Lehmann's bounds on four ¹A′ levels of LiHe₂⁵⁺ (isosceles triangle with apex angle 120°, R = 1 bohr)

Two electrons move in the continuum around fixed nuclei: Li and He(2) are each a distance R from He(1), at an angle of 120°, where R = 1. In atomic units Ĥ = h₁ + h₂ + 1/r₁₂, with h = −∇²/2 − 3/r_Li − 2/r_He(1) − 2/r_He(2). Energies omit the nuclear repulsion, 4/1 + 6/1 + 6/1.732 ≈ 13.464. The point group is Cs, with Li at (0.76, 0, 0), He(1) at (−0.19, −0.33, 0) and He(2) at (−0.94, 0.33, 0). In the sector ¹A′ (totally symmetric), the levels are E₀ ≤ E₁ ≤ …, with each multiplet counted once. Enclose the lowest few together.

Energy bounds are rounded outwards (lower ones and ρ down, upper ones up), and certified gaps are rounded up. Heights above E₀ and their percentages come from the printed bounds.

The states of h below −1.19 are counted by the eigenvalues above 1 of its Birman–Schwinger kernel. Expanding that in 1950 Sturmians, with a bound on the rest, shows that eigenvalue number 30 is at most 0.977, so there are only 29: 19×a′ + 10×a″. Gaussian orbitals |i⟩ approximate those, and 8×a′ + 4×a″ more allow for correlation. Bounds on their residuals prove h ≥ Σ eᵢ|i⟩⟨i| − 1.19(1 − P), where P projects on all 41. These are the main ones used below, with their radius about the centre of charge, their mean inverse distance from each kind of centre (which shows where they sit) and their e:

orbital | √⟨r²⟩ | ⟨1/r_Li⟩ | ⟨1/r_He(1)⟩ | ⟨1/r_He(2)⟩ | e
1a′ | 0.807 | 2.52 | 1.44 | 0.73 | −7.997
2a′ | 0.940 | 1.41 | 1.63 | 1.44 | −6.263
3a′ | 1.14 | 0.88 | 1.45 | 1.53 | −4.635
4a′ | 1.4 | 0.94 | 0.92 | 0.91 | −3.575
5a′ | 1.8 | 0.86 | 0.68 | 0.58 | −3.066

Without repulsion a configuration has its bare energy, the sum of its e. A state with an electron outside P is only known to lie above −7.997 − 1.19 = −9.187, a ceiling on every bound from these orbitals. Bazley's projection restores part of the repulsion: by Cauchy–Schwarz, 1/r₁₂ is at least the operator that is (Q r₁₂ Q)⁻¹ on a set Q of configurations and 0 elsewhere, so that replacement lowers every level.

Alone in Q, a configuration is lifted by 1/⟨r₁₂⟩, which is less than its true ⟨1/r₁₂⟩, while the others stay at their bare energies. The lowest few are:

sector | configuration | bare | ⟨r₁₂⟩ | bare + 1/⟨r₁₂⟩ | ⟨1/r₁₂⟩
¹A′ | (1a′)² | −7.997 − 7.997 = −15.994 | 0.8454 | −14.81 | 1.61
¹A′ | 1a′ 2a′ | −7.997 − 6.263 = −14.260 | 1.012 | −13.27 | 1.44
¹A′ | 1a′ 3a′ | −7.997 − 4.635 = −12.632 | 1.342 | −11.89 | 1.04
¹A′ | (2a′)² | −6.263 − 6.263 = −12.526 | 1.160 | −11.66 | 1.21
¹A′ | 1a′ 4a′ | −7.997 − 3.575 = −11.572 | 1.395 | −10.86 | 0.998
¹A′ | 1a′ 5a′ | −7.997 − 3.066 = −11.063 | 1.695 | −10.47 | 0.787
¹A′ | 2a′ 3a′ | −6.263 − 4.635 = −10.898 | 1.106 | −9.99 | 1.28

That projection supplies a ρ ≤ Eₙ. Take the lowest n Ritz functions ψ of K correlated Gaussians, with upper bounds λ and residuals r = (Ĥ − λ)ψ. If their matrix of (Ĥ − x)(Ĥ − ρ) has k negative eigenvalues, then at least k levels lie between x and ρ, so Eₙ₋ₖ > x. That is Lehmann's bound. Even with half its kinetic energy, h is certified to stay above −13.3. So with T the electrons' kinetic energy and any s > 0, Ĥ + c ≥ (T + s)/2 for c = 26.6 + s/2. Dividing the product by Ĥ + c gives a weighted bound, in which (ρ + c)μ takes the place of ‖r‖² when x is near λ, for a certified μ ≥ 2⟨r|(T + s)⁻¹|r⟩. For comparison, "one by one" estimates the gap from applying that to single functions from the top down, each taking as its ρ the better of the result for the level above and Bazley's bound on it.

¹A′ has 27·28/2 (a′⊗a′) + 14·15/2 (a″⊗a″) = 483 configurations. With Q made from the lowest orbitals:

orbitals | size of Q | E₀ ≥ | E₁ ≥ | E₂ ≥ | E₃ ≥ | E₄ ≥
1 | 1 | −14.812 | −14.260 | −12.632 | −12.526 | −11.572
2 | 3 | −14.765 | −13.189 | −12.632 | −11.605 | −11.572
3 | 6 | −14.752 | −13.164 | −11.806 | −11.572 | −11.565
4 | 7 | −14.748 | −13.163 | −11.805 | −11.572 | −11.564
6 | 16 | −14.720 | −13.131 | −11.801 | −11.552 | −10.807
9 | 31 | −14.713 | −13.113 | −11.790 | −11.523 | −10.799
13 | 55 | −14.710 | −13.111 | −11.769 | −11.520 | −10.795
29 | 245 | −14.698 | −13.096 | −11.756 | −11.505 | −10.763
35 | 366 | −14.663 | −13.060 | −11.729 | −11.467 | −10.706
41 | 483 | −14.624 | −13.011 | −11.688 | −11.432 | −10.698

Take n = 4, ρ = −10.698, s = 5 and c = 29.1. In brackets is each Ritz value's gap to its weighted lower bound, with both rounded outwards:

K | λ₀ | λ₁ | λ₂ | λ₃ | seconds
8 | −14.263 (13.039) | −12.583 (9.514) | −11.126 (5.336) | −10.782 (5.500) | 0.5
16 | −14.456 (2.973) | −12.792 (3.409) | −11.432 (3.742) | −11.187 (3.217) | 0.9
32 | −14.507 (0.287) | −12.880 (1.378) | −11.562 (1.769) | −11.289 (1.946) | 1.8
64 | −14.527 (0.058) | −12.900 (0.125) | −11.599 (0.476) | −11.338 (0.596) | 4.7
128 | −14.532 (0.011) | −12.906 (0.023) | −11.610 (0.084) | −11.347 (0.117) | 15
256 | −14.5329 (0.0017) | −12.9071 (0.0038) | −11.611 (0.015) | −11.348 (0.019) | 53

At K = 256, the certified gaps compare with the estimates from the matrix's diagonal alone:

level | ‖r‖²/(ρ − λ) | unweighted gap | μ(ρ + c)/(ρ − λ) | weighted gap | one by one
E₀ | 1.86/3.8349 ≈ 0.49 | 0.53 | 0.000338·18.402/3.8349 ≈ 0.0016 | 0.0017 | 0.0034
E₁ | 1.88/2.2091 ≈ 0.85 | 1.5 | 0.000437·18.402/2.2091 ≈ 0.0036 | 0.0038 | 0.0061
E₂ | 1.87/0.913 ≈ 2.0 | 2.2 | 0.000692·18.402/0.913 ≈ 0.014 | 0.015 | 0.050
E₃ | 1.60/0.650 ≈ 2.5 | 1.9 | 0.000624·18.402/0.650 ≈ 0.018 | 0.019 | 0.018

level | leading configurations (uncertified) | best enclosure | height above E₀
E₀ | (1a′)² 94% | [−14.5346, −14.5329] | —
E₁ | 1a′ 2a′ 88%, 1a′ 3a′ 5% | [−12.9109, −12.9071] | [1.6220, 1.6275] (±0.17%)
E₂ | 1a′ 3a′ 85%, (2a′)² 6% | [−11.626, −11.611] | [2.9069, 2.9236] (±0.29%)
E₃ | (2a′)² 89%, 1a′ 3a′ 6% | [−11.367, −11.348] | [3.1659, 3.1866] (±0.33%)